A moment hierarchy for spins 2 on a truncated icosahedron

All 60 sites have spin s = 2. H = Σ J Sᵢ·Sⱼ over 90 bonds:
J = 1 on the path 10–11–…–14, the path 26–27–…–30, 1–2, 1–9, 2–7, 3–4, 3–18, 4–20, 5–6, 5–23, 6–25, 7–8, 8–9, 10–14, 15–16, 15–41, 16–17, 17–40, 18–19, 19–20, 21–22, 21–36, 22–34, 23–24, 24–25, 26–30, 31–32, 31–49, 32–33, 33–50, 34–35, 35–36, 37–38, 37–54, 38–39, 39–55, 40–41, 42–43, 42–56, 43–44, 44–57, 45–46, 45–60, 46–47, 47–48, 48–60, 49–50, 51–52, 51–59, 52–53, 53–58, 54–55, 56–57, 58–59
J = −1 on 1–16, 2–3, 4–5, 6–7, 8–27, 9–10, 11–28, 12–46, 13–43, 14–15, 17–18, 19–38, 20–21, 22–23, 24–32, 25–26, 29–47, 30–31, 33–34, 35–52, 36–37, 39–40, 41–42, 44–45, 48–49, 50–51, 53–54, 55–56, 57–58, 59–60
It has 8.7×10⁴¹ states and 120 site symmetries. Enclose its ground-state energy E₀.

Bounds are rounded outwards (lower ones down, upper ones up), and μ is rounded up. Gaps and percentages come from the printed bounds.

Luttinger–Tisza. The matrix J has det(x − J) = x⁴(x + 2)⁴(x + 1)⁴(x − 1)⁵(x² − 5)³(x² + x − 3)⁵(x² − x − 1)³(x² − 3x + 1)³(x³ − 6x − 1)⁵. Its lowest eigenvalue is about −2.3615 (5-fold), so J + μ ⪰ 0 for μ = 2.362. Then H + ½Σ μSᵢ² is a sum of squares, and E₀ ≥ −½Σ μ s(s+1) = −½(60×2.362×6) ≥ −425.16. With s² instead, unentangled states have ⟨H⟩ ≥ −283.44.

Or split H into solvable pieces and their symmetry images, and add up the minima. S(A) sums the spins on the sites A:
  0.5 S₁·S(2,9) ≥ −0.5×2×(4 + 1) = −5 [60 images]
  −S₁·S₁₆ ≥ −2×2 = −4 [30 images]
Pairs in several pieces get their full J: 2×0.5 = 1 on 1–2 (and pairs equivalent by symmetry). So E₀ ≥ −60×5 − 30×4 = −420. Luttinger–Tisza's optimum would make −S₁·S₁₆ ≈ −5.0, below its minimum.

Matrix-product states of spin 0 keeping 10, 30, 100 and 300 multiplets (480 s) certify E₀ ≤ −280.79, −294.63, −302.94 and −308.03. From below, minimize ⟨H⟩ over moments that obey ⟨O†O⟩ ≥ 0 for O in a growing span of operators, and two commutator conditions that any ground state meets. Quadratics are Sᵢ·Sⱼ, Sᵢ×Sⱼ and the symmetric traceless tensors SᵢᵃSⱼᵇ (also with i = j). Gaps are relative to the best trial energy, −308.03:
  the identity and the 60 spins, which is Luttinger–Tisza with the best μ (23 moments, <0.1 s): E₀ ≥ −425.07, gap 38%
  + quadratics on the 90 bonds (230 moments, 0.3 s): E₀ ≥ −329.77, gap 7.1%
  + quadratics on 270 pairs within distance 2 (1126 moments, 8 s): E₀ ≥ −327.40, gap 6.3%
  + ⟨[H, Sᵢ·Sⱼ×Sₖ]⟩ = 0 on connected sites (1126 moments, 6 s): no gain at this precision
  + ⟨[O†, [H, O]]⟩ ≥ 0 on bonds (1126 moments, 6 s): no gain at this precision
  + Sᵢ(Sⱼ·Sₖ) and Sᵢ·Sⱼ×Sₖ on connected sites (4335 moments, 81 s): E₀ ≥ −322.37, gap 4.7%
So −5.373 ≤ E₀/60 ≤ −5.133. Entanglement gains at least −283.44 + 308.03 = 24.59, and the enclosure's width, 14.34, is 58% of that.

The quadratics gain 97.67 in reaching −327.40. That bound falls to −342.25 (15% of the gain lost) without Sᵢ·Sⱼ, falls to −413.98 (89% of the gain lost) without Sᵢ×Sⱼ and barely changes without the tensors.

Uncertified mean ⟨Sᵢ·Sⱼ⟩ in the last relaxation (trial state in brackets), for 870 of the 1770 pairs:
  distance 1: −3.85 (−3.67) on 60 pairs like 1–2, 3.04 (2.93) on 30 pairs like 1–16
  distance 2: −1.97 (−1.75) on 120 pairs like 1–3, 1.23 (1.17) on 60 pairs like 1–7
  distance 3: 1.78 (1.34) on 60 pairs like 1–4, 0.87 (0.75) on 120 pairs like 1–6, −0.06 (−0.04) on 60 pairs like 1–14
  distance 4: 0.54 (0.34) on 120 pairs like 1–5
  distance 5: −1.39 (−0.86) on 120 pairs like 1–21
  distance 6: 0.41 (0.20) on 120 pairs like 1–22
The pieces' gap of 36% arises as the trial state's unrounded correlations give 0.5 S₁·S(2,9) ≈ −3.7 against −5 and −S₁·S₁₆ ≈ −2.9 against −4.

With ⟨H⟩ at most the trial energy, quadratics and commutators certify that in any ground state ⟨Sᵢ·Sⱼ⟩, averaged over the 30 pairs like 1–16, is in [1.92, 3.72], out of [−6, 4]. Likewise S(S+1) ≤ 808.2, so the total spin is at most 27.